Completing the square for a Morse-like well

(a) A particle on the line has H = −d²/dx² + V with V = 2e^(−3x) − 16e^(−2x) (ħ²/2m = 1). E₀ is its lowest energy. Bound E₀ from below by factorizing H, and from above by a trial state.
(b) As in (a), with V = 4e^(−3x) − 16e^(−2x).
(c) As in (a), with V = 9e^(−3x) − 16e^(−2x).

Bounds are rounded outwards (lower ones down, upper ones up). Gaps, and the percentages by which bounds miss, come from the rounded numbers as printed.

(a) Put y = e^(−x) > 0, so that y′ = −y and V = 2y³ − 16y².

For real W(x), integrating ‖ψ′ + Wψ‖² by parts gives H = A†A + U, with A = d/dx + W and U = V + W′ − W². As A†A ≥ 0, E₀ ≥ inf U, and a number lies under U if the difference can be written with no negative term.

With W = ay, U = 2y³ − (a² + 16)y² − ay, and inf U is largest near a = −0.0938. For W = −y/3,
  W′ = y/3 and W² = y²/9
  U = 2y³ − 145y²/9 + y/3
  U + 766/5 = 2y³ − 145y²/9 + y/3 + 766/5 = (y − 16/3)²(2y + 29/8) + (115/72)(y − 28/5)² ≥ 0
so E₀ ≥ −766/5 = −153.2.

With W = by + a, U = 2y³ − (b² + 16)y² − (2ab + b)y − a², and inf U is largest near a = 11.8 and b = −2.31. For W = 35/3 − 7y/3,
  W′ = 7y/3 and W² = 49y²/9 − 490y/9 + 1225/9
  U = 2y³ − 193y²/9 + 511y/9 − 1225/9
  U + 140 = 2y³ − 193y²/9 + 511y/9 + 35/9 = 2y(y − 27/5)² + (7/45)(y − 5)² + y/75 ≥ 0
so E₀ ≥ −140.

Upper bound. The mean energy of any trial state is at least E₀. Take ψ = φ = y^(61/3) e^(−4y), so that ψ′/φ = 4y − 61/3. Averaging over the normalized φ², ⟨yⁿ⁺¹⟩/⟨yⁿ⟩ = (3n + 122)/24, so ⟨y⟩ = 61/12, ⟨y²⟩ = 7625/288 and ⟨y³⟩ = 7625/54. Then
  kinetic = ⟨16y² − 488y/3 + 3721/9⟩ = 7625/18 − 7442/9 + 3721/9 = 61/6
  potential = ⟨2y³ − 16y²⟩ = 7625/27 − 7625/18 = −7625/54
and E₀ ≤ 61/6 − 7625/54 = −3538/27 < −131.037.

So −140.000 ≤ E₀ ≤ −131.037, a gap of 44% of the zero-point energy (20.6). Numerically (uncertified) E₀ ≈ −131.0945. On the same scale the lower bounds −153.200 and −140.000 miss it by 107% and 43%, and the upper by 0.28%. In the numerical state, and for the last W, ⟨A†A⟩ makes up 19% of E₀ + 140 and ⟨U + 140⟩ the other 81%.

(b) Put y = e^(−x) > 0, so that y′ = −y and V = 4y³ − 16y².

With W = ay, U = 4y³ − (a² + 16)y² − ay, and inf U is largest near a = −0.187. For W = −y/2,
  W′ = y/2 and W² = y²/4
  U = 4y³ − 65y²/4 + y/2
  U + 77/2 = 4y³ − 65y²/4 + y/2 + 77/2 = 4y(y − 11/4)² + (23/4)(y − 119/46)² + 7/368 ≥ 0
so E₀ ≥ −77/2 = −38.5.

With W = by + a, U = 4y³ − (b² + 16)y² − (2ab + b)y − a², and inf U is largest near a = 5.66 and b = −2.31. For W = 17/3 − 7y/3,
  W′ = 7y/3 and W² = 49y²/9 − 238y/9 + 289/9
  U = 4y³ − 193y²/9 + 259y/9 − 289/9
  U + 289/9 = 4y³ − 193y²/9 + 259y/9 = 4y(y − 193/72)² + 47y/1296 ≥ 0
so E₀ ≥ −289/9 > −32.12.

Upper bound. Take ψ = φ = y^(19/2) e^(−4y), so that ψ′/φ = 4y − 19/2. Averaging over the normalized φ², ⟨yⁿ⁺¹⟩/⟨yⁿ⟩ = (n + 19)/8, so ⟨y⟩ = 19/8, ⟨y²⟩ = 95/16 and ⟨y³⟩ = 1995/128. Then
  kinetic = ⟨16y² − 76y + 361/4⟩ = 95 − 361/2 + 361/4 = 19/4
  potential = ⟨4y³ − 16y²⟩ = 1995/32 − 95 = −1045/32
and E₀ ≤ 19/4 − 1045/32 = −893/32 < −27.90.

So −32.12 ≤ E₀ ≤ −27.90, a gap of 42% of the zero-point energy (9.94). Numerically (uncertified) E₀ ≈ −27.985. On the same scale the lower bounds −38.50 and −32.12 miss it by 106% and 42%, and the upper by 0.86%. In the numerical state, and for the last W, ⟨A†A⟩ makes up 18% of E₀ + 289/9 and ⟨U + 289/9⟩ the other 82%.

(c) Put y = e^(−x) > 0, so that y′ = −y and V = 9y³ − 16y².

With W = ay, U = 9y³ − (a² + 16)y² − ay, and inf U is largest near a = −0.422. For W = −y,
  W′ = y and W² = y²
  U = 9y³ − 17y² + y
  U + 39/5 = 9y³ − 17y² + y + 39/5 = 9y(y − 6/5)² + (23/5)(y − 13/10)² + 13/500 ≥ 0
so E₀ ≥ −39/5 = −7.8.

With W = by + a, U = 9y³ − (b² + 16)y² − (2ab + b)y − a², and inf U is largest near a = 2.24 and b = −2.31. For W = 9/4 − 9y/4,
  W′ = 9y/4 and W² = 81y²/16 − 81y/8 + 81/16
  U = 9y³ − 337y²/16 + 99y/8 − 81/16
  U + 81/16 = 9y³ − 337y²/16 + 99y/8 = 9y(y − 337/288)² + 479y/9216 ≥ 0
so E₀ ≥ −81/16 > −5.063.

Upper bound. Take ψ = φ = y^(11/3) e^(−4y), so that ψ′/φ = 4y − 11/3. Averaging over the normalized φ², ⟨yⁿ⁺¹⟩/⟨yⁿ⟩ = (3n + 22)/24, so ⟨y⟩ = 11/12, ⟨y²⟩ = 275/288 and ⟨y³⟩ = 1925/1728. Then
  kinetic = ⟨16y² − 88y/3 + 121/9⟩ = 275/18 − 242/9 + 121/9 = 11/6
  potential = ⟨9y³ − 16y²⟩ = 1925/192 − 275/18 = −3025/576
and E₀ ≤ 11/6 − 3025/576 = −1969/576 < −3.418.

A more flexible state does better. Take ψ = (1 − y/4)φ with φ = y³ e^(−3y), so that ψ′/φ = −3y²/4 + 4y − 3. Averaging over the normalized φ², ⟨yⁿ⁺¹⟩/⟨yⁿ⟩ = (n + 6)/6, so ⟨y⟩ = 1, ⟨y²⟩ = 7/6, ⟨y³⟩ = 14/9, ⟨y⁴⟩ = 7/3 and ⟨y⁵⟩ = 35/9. Then
  norm = ⟨y²/16 − y/2 + 1⟩ = 7/96 − 1/2 + 1 = 55/96
  kinetic = ⟨9y⁴/16 − 6y³ + 41y²/2 − 24y + 9⟩ = 21/16 − 28/3 + 287/12 − 24 + 9 = 43/48
  potential = ⟨9y⁵/16 − 11y⁴/2 + 17y³ − 16y²⟩ = 35/16 − 77/6 + 238/9 − 56/3 = −413/144
and E₀ ≤ (43/48 − 413/144)/(55/96) = −568/165 < −3.442.

So −5.063 ≤ E₀ ≤ −3.442, a gap of 47% of the binding energy. Numerically (uncertified) E₀ ≈ −3.4817. On the same scale the lower bounds −7.800 and −5.063 miss it by 124% and 45%, and the upper bounds −3.418 and −3.442 by 1.8% and 1.1%. In the numerical state, and for the last W, ⟨A†A⟩ makes up 18% of E₀ + 81/16 and ⟨U + 81/16⟩ the other 82%.